Kerr modes with pair creation on an infinite decorated chain of three sites per cell

The a are boson annihilation operators, with no limit on the numbers n = a†a. H is the sum of h over all shifts of the site numbers by multiples of 3. Enclose the ground-state energy per cell, e₀, for
  (a) h = −4a₁†a₁ − 4a₃†a₃ + a₁†²a₁² + a₂†²a₂² + a₃†²a₃² − (3a₁a₃ + 8a₁² + 3a₂a₃ + 6a₂a₄ + 8a₂² + 2a₃a₆ + 4a₃² + h.c.)
  (b) h = 4a₁†a₁ − 4a₃†a₃ + 3a₁†²a₁² + 3a₂†²a₂² + a₃†²a₃² − (2a₁a₃ + 6a₁² + a₂a₃ + a₂a₄ + 3a₂² + 3a₃a₆ + 3a₃² + h.c.)
  (c) h = −2a₁†a₁ + a₂†a₂ + a₃†a₃ + 2a₁†²a₁² + 2a₂†²a₂² + 2a₃†²a₃² − (3a₁a₃ + 12a₁² + 3a₂a₃ + a₂a₄ + 12a₂² + 2a₃a₆ + 4a₃² + h.c.)
  (d) h = −2a₁†a₁ + 2a₂†a₂ − 2a₃†a₃ + 2a₁†²a₁² + a₂†²a₂² + a₃†²a₃² − (2a₁a₃ + 8a₁² + 2a₂a₃ + 6a₂a₄ + 4a₂² + 6a₃a₆ + 8a₃² + h.c.)

Bounds are rounded outwards (lower ones down, upper ones up). Percentages come from the rounded numbers as printed.

(a) With |A|² = A†A, put each term that changes the n's into a square:
  (1/4)|3a₁ − 4a₃†|² = 4 + (9/4)a₁†a₁ + 4a₃†a₃ − (3a₁a₃ + h.c.)
  3|a₂ − a₃†|² = 3 + 3a₂†a₂ + 3a₃†a₃ − (3a₂a₃ + h.c.)
  6|a₂ − a₄†|² = 6 + 6a₂†a₂ + 6a₄†a₄ − (6a₂a₄ + h.c.)
  2|a₃ − a₆†|² = 2 + 2a₃†a₃ + 2a₆†a₆ − (2a₃a₆ + h.c.)
  (2/3)|−12 + a₁²|² = 96 + (2/3)a₁†²a₁² − (8a₁² + h.c.)
  (2/3)|−12 + a₂²|² = 96 + (2/3)a₂†²a₂² − (8a₂² + h.c.)
  (4/11)|−11 + a₃²|² = 44 + (4/11)a₃†²a₃² − (4a₃² + h.c.)
Since a†²a² = n(n − 1), what is left, up to shifts, is −251 and a function of each whole number n:
  (1/3)n₁(n₁ − 1) − (49/4)n₁ ≥ −475/4, at n₁ = 19
  (1/3)n₂(n₂ − 1) − 9n₂ ≥ −196/3, at n₂ = 14
  (7/11)n₃(n₃ − 1) − 15n₃ ≥ −96, at n₃ = 12
The squares are nonnegative, so adding all this gives e₀ ≥ −6373/12 ≥ −531.0834.

For an upper bound, take coherent states with α = (4, 3.5, 3.5) in every cell, which replace each a and a† by its α. Then ⟨h⟩ = −4·16 − 4·12.25 + 256 + 150.0625 + 150.0625 − 6·14 − 16·16 − 6·12.25 − 12·14 − 16·12.25 − 4·12.25 − 8·12.25 = −481.375.

Hence −531.0834 ≤ e₀ ≤ −481.375, a gap of 10% of the trial energy's depth below the vacuum (at 0).

(b) Take
  (1/3)|3a₁ − 2a₃†|² = 4/3 + 3a₁†a₁ + (4/3)a₃†a₃ − (2a₁a₃ + h.c.)
  (1/2)|2a₂ − a₃†|² = 1/2 + 2a₂†a₂ + (1/2)a₃†a₃ − (a₂a₃ + h.c.)
  |a₂ − a₄†|² = 1 + a₂†a₂ + a₄†a₄ − (a₂a₄ + h.c.)
  3|a₃ − a₆†|² = 3 + 3a₃†a₃ + 3a₆†a₆ − (3a₃a₆ + h.c.)
  3|−2 + a₁²|² = 12 + 3a₁†²a₁² − (6a₁² + h.c.)
  (1/2)|−3 + 2a₂²|² = 9/2 + 2a₂†²a₂² − (3a₂² + h.c.)
  (1/3)|−9 + a₃²|² = 27 + (1/3)a₃†²a₃² − (3a₃² + h.c.)
What is left, up to shifts, is −148/3 and
  nothing on site 1
  n₂(n₂ − 1) − 3n₂ ≥ −4, at n₂ = 2
  (2/3)n₃(n₃ − 1) − (71/6)n₃ ≥ −117/2, at n₃ = 9
So e₀ ≥ −671/6 ≥ −111.8334.

For an upper bound, take coherent states with α = (1.4, 1.2, 3) in every cell. Then ⟨h⟩ = 4·1.96 − 4·9 + 3·3.8416 + 3·2.0736 + 81 − 4·4.2 − 12·1.96 − 2·3.6 − 2·1.68 − 6·1.44 − 6·9 − 6·9 = −96.9344.

Hence −111.8334 ≤ e₀ ≤ −96.9344, a gap of 15% of the trial energy's depth below the vacuum (at 0).

(c) Take
  (1/4)|3a₁ − 4a₃†|² = 4 + (9/4)a₁†a₁ + 4a₃†a₃ − (3a₁a₃ + h.c.)
  3|a₂ − a₃†|² = 3 + 3a₂†a₂ + 3a₃†a₃ − (3a₂a₃ + h.c.)
  (1/6)|3a₂ − 2a₄†|² = 2/3 + (3/2)a₂†a₂ + (2/3)a₄†a₄ − (a₂a₄ + h.c.)
  2|a₃ − a₆†|² = 2 + 2a₃†a₃ + 2a₆†a₆ − (2a₃a₆ + h.c.)
  (12/7)|−7 + a₁²|² = 84 + (12/7)a₁†²a₁² − (12a₁² + h.c.)
  (12/7)|−7 + a₂²|² = 84 + (12/7)a₂†²a₂² − (12a₂² + h.c.)
  |−4 + a₃²|² = 16 + a₃†²a₃² − (4a₃² + h.c.)
What is left, up to shifts, is −581/3 and
  (2/7)n₁(n₁ − 1) − (59/12)n₁ ≥ −663/28, at n₁ = 9
  (2/7)n₂(n₂ − 1) − (7/2)n₂ ≥ −25/2, at n₂ = 7
  n₃(n₃ − 1) − 10n₃ ≥ −30, at n₃ = 5
So e₀ ≥ −259.8453.

For an upper bound, take coherent states with α = (2.5, 2.5, 2) in every cell. Then ⟨h⟩ = −2·6.25 + 6.25 + 4 + 2·39.0625 + 2·39.0625 + 2·16 − 6·5 − 24·6.25 − 6·5 − 2·6.25 − 24·6.25 − 4·4 − 8·4 = −234.5.

Hence −259.8453 ≤ e₀ ≤ −234.5, a gap of 11% of the trial energy's depth below the vacuum (at 0).

(d) Take
  |2a₁ − a₃†|² = 1 + 4a₁†a₁ + a₃†a₃ − (2a₁a₃ + h.c.)
  |2a₂ − a₃†|² = 1 + 4a₂†a₂ + a₃†a₃ − (2a₂a₃ + h.c.)
  6|a₂ − a₄†|² = 6 + 6a₂†a₂ + 6a₄†a₄ − (6a₂a₄ + h.c.)
  6|a₃ − a₆†|² = 6 + 6a₃†a₃ + 6a₆†a₆ − (6a₃a₆ + h.c.)
  (8/7)|−7 + a₁²|² = 56 + (8/7)a₁†²a₁² − (8a₁² + h.c.)
  (1/2)|−8 + a₂²|² = 32 + (1/2)a₂†²a₂² − (4a₂² + h.c.)
  (2/3)|−12 + a₃²|² = 96 + (2/3)a₃†²a₃² − (8a₃² + h.c.)
What is left, up to shifts, is −198 and
  (6/7)n₁(n₁ − 1) − 12n₁ ≥ −48, at n₁ = 7
  (1/2)n₂(n₂ − 1) − 8n₂ ≥ −36, at n₂ = 8
  (1/3)n₃(n₃ − 1) − 16n₃ ≥ −200, at n₃ = 24
So e₀ ≥ −482.

For an upper bound, take coherent states with α = (2.5, 2.5, 4) in every cell. Then ⟨h⟩ = −2·6.25 + 2·6.25 − 2·16 + 2·39.0625 + 39.0625 + 256 − 4·10 − 16·6.25 − 4·10 − 12·6.25 − 8·6.25 − 12·16 − 16·16 = −411.8125.

Hence −482 ≤ e₀ ≤ −411.8125, a gap of 17% of the trial energy's depth below the vacuum (at 0).